Vibrational levels v = 0 to 3 of ¹¹⁸Sn³⁵Cl

The ²Π state of ¹¹⁸Sn³⁵Cl, not rotating and with electron spin ignored, is modelled in cm⁻¹ on the whole line by

H = −1.225 d²/dx² + V, V = 25870y² + 1600y⁴ + 1100y⁵ + 2000y⁶, y = 1 − e⁻ˣ < 1.

Here x = 1.4(r − 2.366) for a bond length r in Å, and the reduced mass 26.97 u gives the kinetic coefficient K = 1.225. V was fitted to CCSD(T)/def2-TZVPP energies from 2.17 to 2.72 Å (rms error 0.2 cm⁻¹ about its unrounded minimum) and made to keep a single well outside that range; the rounded numbers define H.

Enclose the eigenvalues E₀ < … < E₃. Could a single Morse curve have these 4 levels? All claims are about this model, not about experiment.

Bounds, including derived ones and any figure marked "at least", are rounded outwards (lower ones down, upper ones up). Unless stated otherwise, widths and differences come from the printed numbers.

A lower bound on E₃ from a trial function needs one on E₄ first. The Morse curve M = 26000y² − 3 lies under V, since V − M ≈ 3 − 130y² + 1600y⁴ + 1100y⁵ + 2000y⁶ is never negative for y ≤ 1 (Sturm's theorem). Its levels, 356.9314(v + ½) − 1.225(v + ½)² − 3, are lower bounds by the min–max principle: E₀ ≥ 175.1, E₁ ≥ 529.6, E₂ ≥ 881.6, E₃ ≥ 1231.2 and E₄ ≥ 1578.3.

As trial functions take φ_v = exp(−(145.063 − v)x − 145.56e⁻ˣ) L_v^(290.126 − 2v)(291.12e⁻ˣ), with L a Laguerre polynomial. They are the eigenfunctions of a Morse curve close to 25955(y + 2.06×10⁻⁵)², and their mean energies ε and variances σ² are rational. Kato's inequalities, ε − σ²/(β − ε) ≤ E_v ≤ ε + σ²/(ε − α) for E_(v−1) ≤ α < ε < β ≤ E_(v+1), pass each level's best bound so far to its neighbour. Going down, the first step is 1232.642549 − 0.52434/(1578.3 − 1232.642549) for E₃. Going up from E₀ ≤ 177.77047, the first step is 531.593792 + 0.1150/353.823322 for E₁.

v | ε | σ² | lower | upper
0 | 177.770466 | 0.07480 | 177.77025 | 177.77047
1 | 531.593792 | 0.1150 | 531.59346 | 531.59412
2 | 883.213518 | 0.2190 | 883.21289 | 883.21415
3 | 1232.642549 | 0.52434 | 1232.64103 | 1232.64405

Lehmann's method uses all functions at once: if (H − λ)(H − 1578.3) is negative on a j-dimensional space, at least j levels lie between λ and 1578.3, and as at most 4 lie below that, E_(4−j) > λ. Take exp(−(142.063 + k)x − 145.56e⁻ˣ) for k = 0, …, N − 1, which span φ₀ to φ₃ at N = 4. With Ritz values from above, the widths, in parts per million of the fundamental (353.8 cm⁻¹), are as follows. The first row is the table above, and the others are taken before rounding. Only the first row's time includes optimizing the exponents.

functions | E₀ | E₁ | E₂ | E₃ | time
one each | 0.62 | 1.9 | 3.6 | 8.5 | 500 ms
N = 4 | 0.014 | 0.15 | 0.63 | 3.9 | 7 ms
N = 8 | <0.001 | <0.001 | <0.001 | 0.19 | 8 ms
N = 12 | <0.001 | <0.001 | <0.001 | <0.001 | 10 ms

Combining the same 4 functions divides the width by 44 for E₀, and by 2.2 for E₃. To these digits no ε falls below its level, though only that of φ₀ is an upper bound in general. The best of these enclosures for ¹¹⁸Sn³⁵Cl, rounded outwards, are:

v | E_v | E_v − 2E_(v−1) + E_(v−2)
0 | [177.77035, 177.77036] | –
1 | [531.59367, 531.59368] | –
2 | [883.21350, 883.21351] | [−2.20351, −2.20347]
3 | [1232.64214, 1232.64215] | [−2.19121, −2.19117]

A Morse spectrum has equal second differences, so these levels are not one. Extrapolating it from the lowest three gives 3E₂ − 3E₁ + E₀ for v = 3. That lies in [1232.62981, 1232.62988], and is too low by at least 0.012 cm⁻¹.

Gaps and ratios use the printed bounds unless stated. Intermediate decimals and uncertified values are each rounded from full precision.